Density-matrix bounds for triplet chlorocarbene (HCCl) as the C–Cl bond stretches, (8e, 7o)

The model geometry, chosen for the triplet, is Cs, with these bond lengths in Å: C–Cl 1.66; C–H 1.09. Angle: H–C–Cl 127°. From there C–Cl is set to r = 1.4, 1.66, 2, 2.4 and 2.8 Å, the pieces moving rigidly. At each point H is the Coulomb Hamiltonian of 8 electrons in the 7 natural orbitals of a ³A″ CASSCF/cc-pVDZ solution, with 8 inner orbitals (6 a′, 2 a″) kept full. This finite model is defined by its integrals in double precision, and its lower bounds say nothing about the continuum.

Orbitals at 1.66 Å (Cs labels; main atomic weights):
1 (a′): Cl 3p
2 (a′): σ(C–H); C 2s 44%, H 1s 33%
3 (a′): σ(C–Cl); Cl 3p 51%, C 2p 37%
4 (a′): on C; C 2p 67%, C 2s 22%
5 (a″): C 2pπ
6 (a′): σ*(C–Cl); Cl 3p 30%, C 2p 27%, C 2s 24%
7 (a′): σ*(C–H); H 1s 44%, C 2p 39%

E(r) is H's lowest triplet eigenvalue, in millihartree (mEh) from −497.844 hartree. The correlation energy will mean its depth below Φ, the high-spin determinant of these orbitals with most weight in that state. How do the lower bounds hold up along this path, and what do they prove about its shape?

Energy bounds are rounded outwards (lower ones down, upper ones up). The gaps and percentages that follow come from the printed numbers.

⟨H⟩ is linear in the one- and two-electron density matrices (the moments), so its minimum under conditions that every state obeys is a lower bound, here certified in interval arithmetic. The minimizing moments are called the optimum. With annihilators a, occupations n = a†a and their total N, ⟨B†B⟩ ≥ 0 for any linear combination B of monomials aa (D), a†a† (Q) or a†a (G). For aaa (T1) or a†aa (T2), the three-electron terms cancel in ⟨B†B + BB†⟩ ≥ 0. With S_z = S = 1, the sum rules are ⟨X(N↑ − 5)⟩ = ⟨X(N↓ − 3)⟩ = ⟨XS₊⟩ = 0 for X = 1 or a†a.

Full CI gives the trial state Ψ (³A″), which is numerically exact, so the gaps below are the lower bounds' own slack.
r | natural occupations | weight of Φ | correlation energy | E ≤
1.4 Å | 1.99 1.99 1.98 1.00 1.00 0.02 0.01 | 0.98 | 36.9 | 41.104
1.66 Å | 1.99 1.98 1.97 1.00 1.00 0.03 0.02 | 0.97 | 42.3 | −42.250
2 Å | 1.99 1.98 1.94 1.00 1.00 0.07 0.02 | 0.95 | 52.5 | −22.922
2.4 Å | 1.99 1.98 1.84 1.01 1.00 0.16 0.02 | 0.89 | 71.5 | 24.884
2.8 Å | 1.98 1.98 1.69 1.03 1.00 0.30 0.02 | 0.76 | 96.8 | 56.744

Lower bounds, with each gap as a share of the correlation energy:
r | DQ | DQG | DQG+T1 | DQG+T1+T2
1.4 Å | −31.6 (197%) | 38.28 (7.7%) | 40.507 (1.6%) | 41.072 (0.087%)
1.66 Å | −122.8 (190%) | −45.89 (8.6%) | −43.028 (1.8%) | −42.290 (0.095%)
2 Å | −119.6 (184%) | −28.15 (10%) | −24.040 (2.1%) | −22.983 (0.12%)
2.4 Å | −136.6 (226%) | 17.76 (10%) | 23.083 (2.5%) | 24.782 (0.14%)
2.8 Å | −155 (219%) | 48.33 (8.7%) | 54.13 (2.7%) | 56.587 (0.16%)
mean seconds | 0.5 | 0.8 | 1.5 | 11

Next is the DQG optimum, uncertified. An eigenvalue is the least value of a condition's mean square over B with coefficients of norm 1 (– if above −10⁻⁵).
r | DQG gap | largest difference from Ψ's occupations | T1 eigenvalue | T2 eigenvalue | gap closed by T1
1.4 Å | 2.824 | 0.0022 | −0.0024 | −0.0043 | 79%
1.66 Å | 3.64 | 0.0035 | −0.0034 | −0.0069 | 79%
2 Å | 5.228 | 0.0087 | −0.0059 | −0.011 | 79%
2.4 Å | 7.124 | 0.016 | −0.0086 | −0.015 | 75%
2.8 Å | 8.414 | 0.037 | −0.010 | −0.016 | 69%

At 1.66 Å, Ψ has the leading weights |2221100⟩ 0.971, |2201120⟩ 0.0043, |2121110⟩ 0.0028 (digits are occupations of that point's natural orbitals, in order). The DQG optimum violates T1, for example on orbitals 1 [Cl 3p], 3 [σ(C–Cl)], 4 [on C] and 7 [σ*(C–H)]. Take B₁ = a₇↓a₃↓a₁↓ and B₂ = a₄↓a₃↓a₁↓ (braces are anticommutators).
rounded mean of | Ψ | DQG
{B₁†, B₁} = n₁↓n₃↓n₇↓ + (1−n₁↓)(1−n₃↓)(1−n₇↓) = 1 − n₁↓ − n₃↓ − n₇↓ + n₁↓n₃↓ + n₁↓n₇↓ + n₃↓n₇↓ | 0.00510 | 0.00446
{B₂†, B₂} = n₁↓n₃↓n₄↓ + (1−n₁↓)(1−n₃↓)(1−n₄↓) | 0.00084 | 0.00006
{B₁†, B₂} = [n₁↓n₃↓ − (1−n₁↓)(1−n₃↓)]a†₇↓a₄↓ = −(1 − n₁↓ − n₃↓)a†₇↓a₄↓ | 0.00157 | 0.00150
In the last column the cross term's size exceeds the Cauchy–Schwarz limit √(0.00446×0.00006) = 0.00052. For B = B₁ − 2B₂, ⟨B†B + BB†⟩ = 0.00446 + 4×0.00006 − 4×0.00150 = −0.00130, against 0.00218 in Ψ. Alone, this 2×2 block gains next to nothing.

That optimum also violates T2, for example on orbitals 3 [σ(C–Cl)] and 5 [C 2pπ]. For B = a†₃↑a₅↓a₅↑, {B†, B} = (1−n₃↑)n₅↑n₅↓ + n₃↑(1−n₅↑)(1−n₅↓) = n₃↑ − n₃↑n₅↑ − n₃↑n₅↓ + n₅↑n₅↓ has the rounded mean 0.0000 in Ψ, but −0.0003 in that optimum. Alone, this inequality gains next to nothing.

At 2.8 Å, where the DQG gap is largest in mEh, Ψ has the leading weights |2221100⟩ 0.762, |2211110⟩ 0.065, |2201120⟩ 0.051. The DQG optimum violates T1, for example on orbitals 2 [σ(C–H)], 6 [σ*(C–Cl)] and 7 [σ*(C–H)]. Take B₁ = a₇↑a₆↓a₆↑ and B₂ = a₇↑a₂↓a₂↑.
rounded mean of | Ψ | DQG
{B₁†, B₁} = n₆↑n₆↓n₇↑ + (1−n₆↑)(1−n₆↓)(1−n₇↑) = 1 − n₆↑ − n₆↓ − n₇↑ + n₆↑n₆↓ + n₆↑n₇↑ + n₆↓n₇↑ | 0.7716 | 0.7659
{B₂†, B₂} = n₂↑n₂↓n₇↑ + (1−n₂↑)(1−n₂↓)(1−n₇↑) | 0.0026 | 0.0014
{B₁†, B₂} = [n₇↑ + (1−n₇↑)]a†₆↑a†₆↓a₂↓a₂↑ = a†₆↑a†₆↓a₂↓a₂↑ | −0.0251 | −0.0519
In the last column the cross term's size exceeds the Cauchy–Schwarz limit √(0.7659×0.0014) = 0.0327. For B = B₁ + 10B₂, ⟨B†B + BB†⟩ = 0.7659 + 100×0.0014 − 20×0.0519 = −0.1321, against 0.5296 in Ψ. Alone, this 2×2 block gives E ≥ 48.49, closing 1.9% of the gap.

That optimum also violates T2, for example on orbitals 5 [C 2pπ] and 6 [σ*(C–Cl)]. For B = a†₆↓a₅↓a₅↑, {B†, B} = n₅↑n₅↓(1−n₆↓) + (1−n₅↑)(1−n₅↓)n₆↓ = n₆↓ + n₅↑n₅↓ − n₅↑n₆↓ − n₅↓n₆↓ has the rounded mean 0.0000 in Ψ, but −0.0017 in that optimum. Alone, this inequality gains next to nothing.

One point's lower bound and another's upper bound enclose E(2.8 Å) − E(1.66 Å), which the trial energies put at 98.994.
conditions | at least | at most | width over that
DQG | 48.33 − (−42.250) = 90.58 | 56.744 − (−45.89) = 102.634 | 12%
DQG+T1 | 54.13 − (−42.250) = 96.38 | 56.744 − (−43.028) = 99.772 | 3.4%
DQG+T1+T2 | 56.587 − (−42.250) = 98.837 | 56.744 − (−42.290) = 99.034 | 0.20%
DQG proves that 1.66 Å is the lowest of these points in this orbital space, whereas DQ cannot rule out 2 Å, 2.4 Å or 2.8 Å.